Anderson's cluster bound for the three-state quantum Potts model on the infinite simple cubic lattice

Each site is bonded to its six nearest neighbours. Each site has one of three colours. A bond with equal colours has energy J, and each change of one site's colour has amplitude −h. Enclose the ground-state energy per site, e₀, for
  (a) J = −3; h = 2
  (b) J = −3; h = 9
  (c) J = −3; h = 3

Bounds are rounded outwards (lower ones down, upper ones up). Percentages come from the rounded numbers as printed.

(a) The lattice contains a square, with bonds 1–2, 1–4, 2–3, 3–4. Let K be the same model on this cluster, with J = −9; h = 2. Its couplings total ΣJ = −36, Σh = 8, which is what H has for 4 sites, counting half of each bond at a site. The lattice's symmetries reach every site and every bond, so all copies of K add up to a multiple of H. Hence e₀ is at least K's lowest level divided by that number of sites.

No off-diagonal element is positive, so by Perron–Frobenius some ground state is nonnegative and has every symmetry. Up to the site permutations (1 2 3 4) and (1 3), and renaming the colours, the amplitudes (with their weights) are ψ₁ on AAAA (3), ψ₂ on AAAB (24), ψ₃ on AABB (12), ψ₄ on AABC (24), ψ₅ on ABAB (6), ψ₆ on ABAC (12). The weight w counts the configurations that share an amplitude. K is symmetric for the squared norm Σ wψ², and ⟨K⟩ = Σ wψ(Kψ)/Σ wψ². On the amplitudes, K acts as
  (Kψ)₁ = −36ψ₁ − 16ψ₂
  (Kψ)₂ = −2ψ₁ − 20ψ₂ − 4ψ₃ − 4ψ₄ − 2ψ₅ − 2ψ₆
  (Kψ)₃ = −8ψ₂ − 18ψ₃ − 8ψ₄
  (Kψ)₄ = −4ψ₂ − 4ψ₃ − 13ψ₄ − 4ψ₆
  (Kψ)₅ = −8ψ₂ − 8ψ₆
  (Kψ)₆ = −4ψ₂ − 8ψ₄ − 4ψ₅
For any positive ψ, the lowest level is a weighted average of the entry-by-entry ratios Kψ/ψ, as the overlap of ψ with that nonnegative ground state shows. So the least ratio is a lower bound (Barta). ψ = (97, 14, 8, 4, 4, 3) gives Kψ = (−3716, −536, −288, −152, −136, −104), so e₀ ≥ (−3716/97)/4 = −929/97 ≥ −9.5774.

For an upper bound, give every site the unnormalized amplitudes (8, 1, 1). Two colours agree with probability 683/726, and the operator that sums all changes of a site's colour has the mean 17/33. With 3 bonds per site, e₀ ≤ −9·(683/726) − 2·(17/33) = −6895/726 ≤ −9.4972.

Hence −9.5774 ≤ e₀ ≤ −9.4972, a gap of 1.2% of the trial energy's depth below the spectrum's mean (at −3).

(b) The lattice contains a square, with bonds 1–2, 1–4, 2–3, 3–4. Let K be the same model on this cluster, with J = −3; h = 3. Its couplings total ΣJ = −12, Σh = 12, which is what H has for 4/3 sites.

Now
  (Kψ)₁ = −12ψ₁ − 24ψ₂
  (Kψ)₂ = −3ψ₁ − 9ψ₂ − 6ψ₃ − 6ψ₄ − 3ψ₅ − 3ψ₆
  (Kψ)₃ = −12ψ₂ − 6ψ₃ − 12ψ₄
  (Kψ)₄ = −6ψ₂ − 6ψ₃ − 9ψ₄ − 6ψ₆
  (Kψ)₅ = −12ψ₂ − 12ψ₆
  (Kψ)₆ = −6ψ₂ − 12ψ₄ − 6ψ₅
ψ = (76, 52, 51, 43, 38, 37) gives Kψ = (−2160, −1485, −1446, −1227, −1068, −1056), so e₀ ≥ (−1485/52)/(4/3) = −4455/208 ≥ −21.4183.

For an upper bound, give every site the unnormalized amplitudes (1, 1, 1). Two colours agree with probability 1/3, and the operator that sums all changes of a site's colour has the mean 2. With 3 bonds per site, e₀ ≤ −9·(1/3) − 9·2 = −21.

Hence −21.4183 ≤ e₀ ≤ −21, a gap of 2.3% of the trial energy's depth below the spectrum's mean (at −3).

(c) The lattice contains a square, with bonds 1–2, 1–4, 2–3, 3–4. Let K be the same model on this cluster, with J = −3; h = 1. Its couplings total ΣJ = −12, Σh = 4, which is what H has for 4/3 sites.

Now
  (Kψ)₁ = −12ψ₁ − 8ψ₂
  (Kψ)₂ = −ψ₁ − 7ψ₂ − 2ψ₃ − 2ψ₄ − ψ₅ − ψ₆
  (Kψ)₃ = −4ψ₂ − 6ψ₃ − 4ψ₄
  (Kψ)₄ = −2ψ₂ − 2ψ₃ − 5ψ₄ − 2ψ₆
  (Kψ)₅ = −4ψ₂ − 4ψ₆
  (Kψ)₆ = −2ψ₂ − 4ψ₄ − 2ψ₅
ψ = (59, 15, 11, 7, 6, 5) gives Kψ = (−828, −211, −154, −97, −80, −70), so e₀ ≥ (−211/15)/(4/3) = −10.55.

For an upper bound, give every site the unnormalized amplitudes (9, 2, 2). Two colours agree with probability 6593/7921, and the operator that sums all changes of a site's colour has the mean 80/89. With 3 bonds per site, e₀ ≤ −9·(6593/7921) − 3·(80/89) ≤ −10.1877.

Hence −10.55 ≤ e₀ ≤ −10.1877, a gap of 5.0% of the trial energy's depth below the spectrum's mean (at −3).